Stark shift of 2-cyanopyrrole at 30 kV/cm

Treat 2-cyanopyrrole (SMILES N#Cc1ccc[nH]1) as a rigid rotor with principal axes a, b and c, ignoring nuclear spin. Its calculated dipole (B3LYP/def2-SVPD) is 4.27 D along the a axis and 1.51 D along the b axis. With no angular momentum about the field, a state is a function of the field's direction n = (x, y, z) in the frame (a, b, c). In GHz, with its rounded rotational constants, a coupling of 0.5034 per D·kV/cm and L = −i n×∇ on the unit sphere,

H = 8.91 L_x² + 1.98 L_y² + 1.62 L_z² − 64.5x − 22.8y.

Bound its lowest eigenvalue E, and how well 30 kV/cm orients the dipole. All claims are about this model, not about experiment.

Bounds, including derived ones and any figure marked "at least", are rounded outwards (lower ones down, upper ones up), and the field term's minimum is rounded down. Gaps and percentages come from the printed bounds.

The field term alone gives E ≥ −68.4112. To use the kinetic energy, take Barta's bound E ≥ min Hψ/ψ with ψ = exp(k·n). The linear part of this local energy is (3.6k_x − 64.5)x + (10.53k_y − 22.8)y, when k_z = 0, and the rest is −8.91(n×k)_x² − 1.98(n×k)_y² − 1.62(n×k)_z². Cancelling the linear part, with k ≈ (17.9, 2.17, 0), proves E ≥ −678, worse than before. The better choice k = (3.5, 0.85, 0) has

Hψ/ψ ≈ −51.9x − 13.85y − 1.17x² + 9.639xy − 19.845y² − 30.692z².

Add 30.7(x² + y² + z² − 1), which is zero, and complete the squares:

29.53(x + 0.1632y − 0.8788)² + 10.07(y − 0.2671)² + 0.007525z² − 54.223.

Done in exact fractions, this gives E ≥ −54.23.

From above, k = (4, 1, 0) has |⟨n⟩| = coth 2|k| − 1/(2|k|) = 0.8787323, with |k| = 4.123106, and energy (0.8787323/4.123106)(1.8·4² + 5.265·1² − 64.5·4 − 22.8·1). Hence E ≤ −52.585.

For a convergent ladder, keep the spherical harmonics up to J, and within the rest replace the field term by its minimum, about −68.4112. That lowers H and leaves only shell J + 1 coupled; higher shells lie above 1.62(J + 2)(J + 3) − 68.4112. At J = 0 the coupled levels solve E = −64.5²/[3(−64.81 − E)] − 22.8²/[3(−57.88 − E)], the rest of shell 1 lies at −57.52, and the bound is the least of all these.

J | lower | Ritz (upper) | gap/|E| | time
0 | −84 | 0 | 160% | 5 ms
1 | −77 | −37 | 76% | 4 ms
2 | −68 | −48 | 38% | 6 ms
3 | −57.1 | −51.7 | 10% | 5 ms
4 | −52.93 | −52.49 | 0.84% | 8 ms
5 | −52.646 | −52.616 | 0.057% | 8 ms
6 | −52.6307 | −52.6291 | 0.0030% | 10 ms
7 | −52.630003 | −52.629949 | 0.00010% | 10 ms
8 | −52.629984 | −52.629982 | 3.8×10⁻⁶% | 20 ms

So the exponentials miss E by 3.0% from below and 0.085% from above, and the ladder passes them at J = 4 and J = 5. Second-order perturbation theory, −(64.5²/3.6 + 22.8²/10.53)/3 = −402, is too low by at least 340. Harmonic libration about the field, with quanta 14.89 and 19.40, gives half their sum less 68.4112, or −51.27, too high by at least 1.3. Taken alone, the dipole along a gives [−50.183, −50.182] and the dipole along b gives [−10.374, −10.373]; their sum is too low by at least 7.9.

E is concave in the field, and its slope against the relative field is −√(64.5² + 22.8²)⟨cos⟩, for the angle between dipole and field. At 29.7 and 30.3 kV/cm it is at least −52.03158 and −53.22882, against at most −52.62998 midway. So (−52.03158 + 52.62998)/0.01 ≤ √(64.5² + 22.8²)⟨cos⟩ ≤ (−52.62998 + 53.22882)/0.01, and for 2-cyanopyrrole ⟨cos⟩ lies in [0.87471, 0.87536]. The last Ritz state has ⟨n⟩ = (0.853, 0.213, 0), uncertified, for a dipole along (0.943, 0.333, 0). The next eigenvalue of this H, 3.6 above E without a field, lies in [−32.97735, −32.97726] by the last row's matrices, which is 19.6526 to 19.6528 above it.

Gaps and ratios use the printed bounds unless stated. Intermediate decimals and uncertified values are each rounded from full precision. The comparisons with E use the table's best bounds, which are tighter than the worked exponentials'.